Five impenetrable particles of unequal masses

Point particles of masses 3, 6, 4, 3 and 6 keep that order in a hard box of length 1. H = −Σ(1/mᵢ)∂ᵢ², and ψ vanishes at every contact, so this is a billiard in a 5-simplex. Bound its ground energy E, in units of π².

Bounds are rounded outwards (lower ones down, upper ones up). Percentages come from the printed bounds.

Equal masses m are free fermions with E = 55/m, and adding mass lowers E, so 55/6 ≤ E ≤ 55/3.

Let s₀, …, s₅ be the gaps. Their product φ is positive, and its local energy Hφ/φ, whose minimum is a lower bound (Barta), is 2/(3s₀s₁) + 1/(3s₁s₂) + 1/(2s₂s₃) + 2/(3s₃s₄) + 1/(3s₄s₅). Apply AM–GM with the weights (8, 4, 5, 6, 6)/29. The resulting monomial is least at s = (8, 12, 9, 11, 12, 6)/58, so π²E ≥ 8×29³/(6⁶·8⁸·9⁹·11¹¹·12²⁴·18⁶·20⁵·24¹²·36⁶)^(1/29), or E ≥ 8.403.

Dropping the kinetic energy of every (k + 1)-th particle turns it into a wall that may stand anywhere. A block between walls costs e/length², and by Hölder the blocks together cost at least (Σ∛e)³. Unequal blocks are triangles and tetrahedra, certified by finite elements. Their e and all cube roots are rounded down.

k | frozen particles | blocks' masses and e | cost
1 | 1, 3, 5 | (6) 1/6; (3) 1/3 | (0.550 + 0.693)³ ≥ 1.920
1 | 2, 4 | (3) 1/3; (4) 1/4; (6) 1/6 | (0.693 + 0.629 + 0.550)³ ≥ 6.560
2 | 1, 4 | (6, 4) 1.031; (6) 1/6 | (1.010 + 0.550)³ ≥ 3.796
2 | 2, 5 | (3) 1/3; (4, 3) 1.450 | (0.693 + 1.131)³ ≥ 6.068
2 | 3 | (3, 6) 1.214; (3, 6) 1.214 | (1.066 + 1.066)³ ≥ 9.690
3 | 1, 5 | (6, 4, 3) 3.419 | (1.506)³ ≥ 3.415
3 | 2 | (3) 1/3; (4, 3, 6) 3.381 | (0.693 + 1.500)³ ≥ 10.54
3 | 3 | (3, 6) 1.214; (3, 6) 1.214 | (1.066 + 1.066)³ ≥ 9.690
3 | 4 | (3, 6, 4) 3.506; (6) 1/6 | (1.519 + 0.550)³ ≥ 8.856

Each particle moves in k of its k + 1 rows, so E ≥ 1.920 + 6.560 ≥ 8.480, E ≥ (3.796 + 6.068 + 9.690)/2 ≥ 9.777 and E ≥ (3.415 + 10.54 + 9.690 + 8.856)/3 ≥ 10.83. From above, try Πsᵃ, with a power a for each gap.

gap | adjacent Σ1/m | a | Σ(1/m)/(2a − 1) | mean s
s₀ | 1/3 | 5/4 | 2/9 | 3.5/22.5 = 0.156
s₁ | 1/3 + 1/6 = 1/2 | 3/2 | 1/4 | 4/22.5 = 0.178
s₂ | 1/6 + 1/4 = 5/12 | 3/2 | 5/24 | 4/22.5 = 0.178
s₃ | 1/4 + 1/3 = 7/12 | 3/2 | 7/24 | 4/22.5 = 0.178
s₄ | 1/3 + 1/6 = 1/2 | 3/2 | 1/4 | 4/22.5 = 0.178
s₅ | 1/6 | 1 | 1/6 | 3/22.5 = 0.133

With Σ(2a + 1) = 22.5 and the fourth column's sum, Dirichlet's integral gives π²E ≤ 21.5×20.5×(25/18)/4. A polynomial factor improves on it:

degree | terms | E ≤ | excess over 10.83 | time
0 | 1 | 15.51 | 43% | 3 ms
1 | 6 | 15.44 | 43% | 3 ms
2 | 21 | 14.25 | 32% | 3 ms
3 | 56 | 14.03 | 30% | 5 ms

So 10.83 ≤ E ≤ 14.03, where the lower bound is that of k = 3. The last trial state has the mean gaps (0.154, 0.178, 0.172, 0.190, 0.180, 0.126).